Replacing an exponential by a rational function for a Gaussian well in two dimensions

(a) A particle in two dimensions has H = −∇² + V with V = −12e^(−r²) (ħ²/2m = 1). E₀ is its lowest energy. Enclose E₀ using only rational arithmetic for the lower bound.
(b) As in (a), with V = −40e^(−r²).

Bounds are rounded outwards (lower ones down, upper ones up). Gaps and percentages come from the rounded numbers as printed.

(a) The ground state has no node, so work among radial states. Here ∇²ψ = ψ″ + ψ′/r, with weight r.

For real W(r), integrating ‖ψ′ + Wψ‖² by parts gives H = A†A + U, with A = d/dr + W and U = V + div W − W², where div W = W′ + W/r (it is enough to treat ψ that vanish near r = 0). As A†A ≥ 0, E₀ ≥ inf U, and a number lies under U if the difference can be written with no negative term. Cutting the series of e^(r²) makes the well deeper, so V may be replaced by a rational function under it.

With V ≥ −12/(1 + r²) and W = 16r/(3(r² + 2)),
  div W − W² = −64(4r² − 3)/(9(r² + 2)²)
  (r² + 1)(r² + 2)²(U + 55/8) = 55r⁶/8 − 437r⁴/72 − r²/9 + 5/6 = (r² − 2/3)²(55r²/8 + 3/4) + (169/72)(r² − 6/13)² ≥ 0
so E₀ ≥ −55/8 > −6.88.

With V ≥ −12/(1 + r² + r⁴/2) and W = 6r/(r² + 2),
  div W − W² = −12(3r² − 2)/(r² + 2)²
  (r² + 2)²(r⁴ + 2r² + 2)(U + 129/20) = 129r⁸/20 + 27r⁶/10 + 183r⁴/10 − 84r²/5 + 18/5 = (r² − 2/5)²(129r⁴/20 + 15r²/2 + 45/2) + 9r⁶/25 + 96r⁴/125 ≥ 0
so E₀ ≥ −129/20 = −6.45.

Upper bound. With the true V, ψ = e^(−ar²/2) has ⟨H⟩ = a − 12(a/(a + 1)), least near a = 2.46. For a = 5/2, E₀ ≤ 5/2 − 12(5/7) = −85/14 < −6.07.

So −6.45 ≤ E₀ ≤ −6.07, a gap of 16% of the kinetic energy (2.41). Numerically (uncertified) E₀ ≈ −6.109. On the same scale the lower bounds −6.88 and −6.45 miss it by 32% and 14%, and the upper by 1.6%.

(b) With V ≥ −40/(1 + r²) and W = 54r/(5(r² + 2)),
  div W − W² = −108(27r² − 10)/(25(r² + 2)²)
  (r² + 1)(r² + 2)²(U + 117/4) = 117r⁶/4 − 1039r⁴/100 + 14r²/25 + 1/5 = (r² − 1/4)²(117r²/4 + 16/5) + 207r⁴/200 + 531r²/1600 ≥ 0
so E₀ ≥ −117/4 = −29.25.

With V ≥ −40/(1 + r² + r⁴/2) and W = 23r/(2(r² + 2)),
  div W − W² = −23(23r² − 8)/(4(r² + 2)²)
  (r² + 2)²(r⁴ + 2r² + 2)(U + 461/16) = 461r⁸/16 + 325r⁶/8 + 839r⁴/8 − 63r²/2 + 5/2 = (3969/40)(r² − 10/63)² + 461r⁸/16 + 325r⁶/8 + 113r⁴/20 ≥ 0
so E₀ ≥ −461/16 > −28.813.

Upper bound. With the true V, ψ = e^(−ar²/2) has ⟨H⟩ = a − 40(a/(a + 1)), least near a = 5.32. For a = 11/2, E₀ ≤ 11/2 − 40(11/13) = −737/26 < −28.346.

So −28.813 ≤ E₀ ≤ −28.346, a gap of 8.8% of the kinetic energy (5.29). Numerically (uncertified) E₀ ≈ −28.3712. On the same scale the lower bounds −29.250 and −28.813 miss it by 17% and 8.4%, and the upper by 0.48%.